Lower bounds from spin-reflection positivity for a C₈H₈ hydrocarbon with one square in the Pariser–Parr–Pople model

The molecule is C₈H₈, with the SMILES C=CC1=CC(C=C)=C1. Its eight carbons, numbered in that order, have one π orbital each, and the eight bonds are 1–2–…–7, 3–8 and 5–8. The Hamiltonian is H = −t Σ hᵢⱼ + U Σ nᵢ↑nᵢ↓ + Σ Vᵢⱼ(nᵢ − 1)(nⱼ − 1), where hᵢⱼ = Σσ (c†ᵢσ cⱼσ + h.c.) hops along a bond. Here t = 2.4 eV and U = 8 eV. The geometry is idealized as flat, with bonds of 1.4 Å, regular rings, radial bonds from the rings and 120° angles in the chains; 1–2–3–4 and 8–5–6–7 are trans. The last sum has each pair of atoms once. At r Å apart, Vᵢⱼ is the screened form U/(2√(1 + 0.6117r²)) rounded to 0.01 eV, which at the shortest distances gives 2.70 eV at 1.40 Å, 2.17 eV at 1.98 Å and 1.87 eV at 2.42 Å.

E(M) is the lowest energy of this finite lattice model with eight π electrons and Sᶻ = M, that is, with total spin at least M. We certify these energies and the spin gap.

Bounds are rounded outwards (lower ones down, upper ones up), unless marked ≈. Differences and percentages come from the printed numbers, and errors marked < are rounded up.

Atoms 1, 3, 5 and 7 form one sublattice, against four in the other, and we start from half the difference, M = 0. Exchange particles and holes for the down spins, with a sign on one sublattice. A state becomes a 70×70 matrix W, indexed by the occupations a of four up electrons and b of four down holes. H acts as L(W) = TW + WT + D∘W, where T is the spinless hopping, ∘ multiplies entries, and D(a, b) = ½Σᵢⱼ Vᵢⱼ(aᵢ − bᵢ)(aⱼ − bⱼ) with Vᵢᵢ = 8 eV. Moving one electron from atom 1 to 2 costs D = 8 − 2.7 = 5.3 eV. The matrix V has no eigenvalue below 4.63 eV, so the cross term −a·Vb is minus a Gram matrix.

Replacing a Hermitian W by |W| can't raise that term and changes no other, so some lowest state has W₀ ⪰ 0 (Lieb). If W ≻ 0 and L(W) ⪰ eW, then E(0) tr(W₀W) = tr(W₀L(W)) ≥ e tr(W₀W). This matrix form of Barta's bound needs only 70×70 factorizations for 4,900 amplitudes. The Hückel levels are ±5.492, ±3.394, ±2.098 and 0 (twice) eV. W = 1 has L(W) = 2T, so the lowest four give e ≈ 2×(−10.984) = −21.968 eV. The best determinant found gives −12.90026 eV and a converged Lanczos vector −14.16584 eV. Errors below are measured from the latter, as shares of the correlation energy between the two, 1.26558 eV.

The matrix exp(−βT) is a projected spin-density-wave state, and multiplying its entries by exp(−gD), a Jastrow factor, keeps it positive (β and g are in 1/eV). With tr W² = 1 and δ = 10⁻⁷ added to the diagonal, the largest e and the Rayleigh quotient bracket E(0) (a dash is below −100):

β | g = 0 | g = 0.02 | g = 0.05 | g = 0.07 | g = 0.1
0.2 | [−15.9, −12.1] | [−16.0, −11.7] | [−16.5, −10.9] | [−16.9, −10.3] | [−17.4, −9.3]
0.4 | [–, −13.31] | [−39, −13.57] | [−15.07, −13.59] | [−15.02, −13.39] | [−15.7, −12.8]
0.5 | [–, −13.1] | [−60, −13.56] | [−18.2, −13.85] | [−14.78, −13.80] | [−15.3, −13.39]
1 | [–, −12.2] | [–, −13.0] | [−36, −13.76] | [−26, −13.98] | [−20.4, −13.94]
2 | [–, −11.9] | [–, −12.7] | [−53, −13.57] | [−41, −13.85] | [−32, −13.89]
5 | [–, −11.9] | [–, −12.7] | [−61, −13.54] | [−46, −13.82] | [−35, −13.88]

The best lower bound here, at β = 0.5 and g = 0.07, errs by 49%, and the best upper bound, at β = 1 and g = 0.07, by 15%. The latter state's own lower bound is worse than that of W = 1. Lanczos vectors grown from W = 1 needn't be positive, so δ is tuned for their lower bounds.

steps | least eigenvalue of W | δ | E(0) ≥ | error | E(0) ≤ | error
4 | −0.02 | 0.1 | −16.02 | 147% | −12.901 | 100%
8 | −0.002 | 0.03 | −15.34 | 93% | −14.104 | 4.9%
12 | −2×10⁻⁴ | 0.003 | −14.39 | 18% | −14.16507 | 0.061%
16 | 2×10⁻⁴ | 3×10⁻⁴ | −14.186 | 1.6% | −14.16584 | <0.0008%
24 | 2×10⁻⁴ | 3×10⁻⁵ | −14.1673 | 0.12% | −14.16584 | <0.0008%

After 56 Lanczos steps, W's eigenvalues begin 0.649, 0.645, 0.173, 0.171 and 0.146. With δ = 10⁻⁷ it proves −14.16586 ≤ E(0) ≤ −14.16584 eV, in 0.04 s. Other sectors go the same way.

M | size of W | free electrons | E(M) ≥ | E(M) ≤ | E(M) − E(M − 1)
0 | 70 | −21.968 | −14.1659 | −14.1658 | –
1 | 56 | −21.968 | −13.8362 | −13.8361 | [0.3296, 0.3298]
2 | 28 | −17.772 | −11.2286 | −11.2285 | [2.6075, 2.6077]
3 | 8 | −10.984 | −7.0503 | −7.0502 | [4.1782, 4.1784]
4 | 1 | 0.000 | 0.0000 | 0.0000 | [7.0502, 7.0503]

So the ground state is a singlet, and the lowest state of higher spin is 0.3296 to 0.3298 eV above it, against 0.000 eV for free electrons.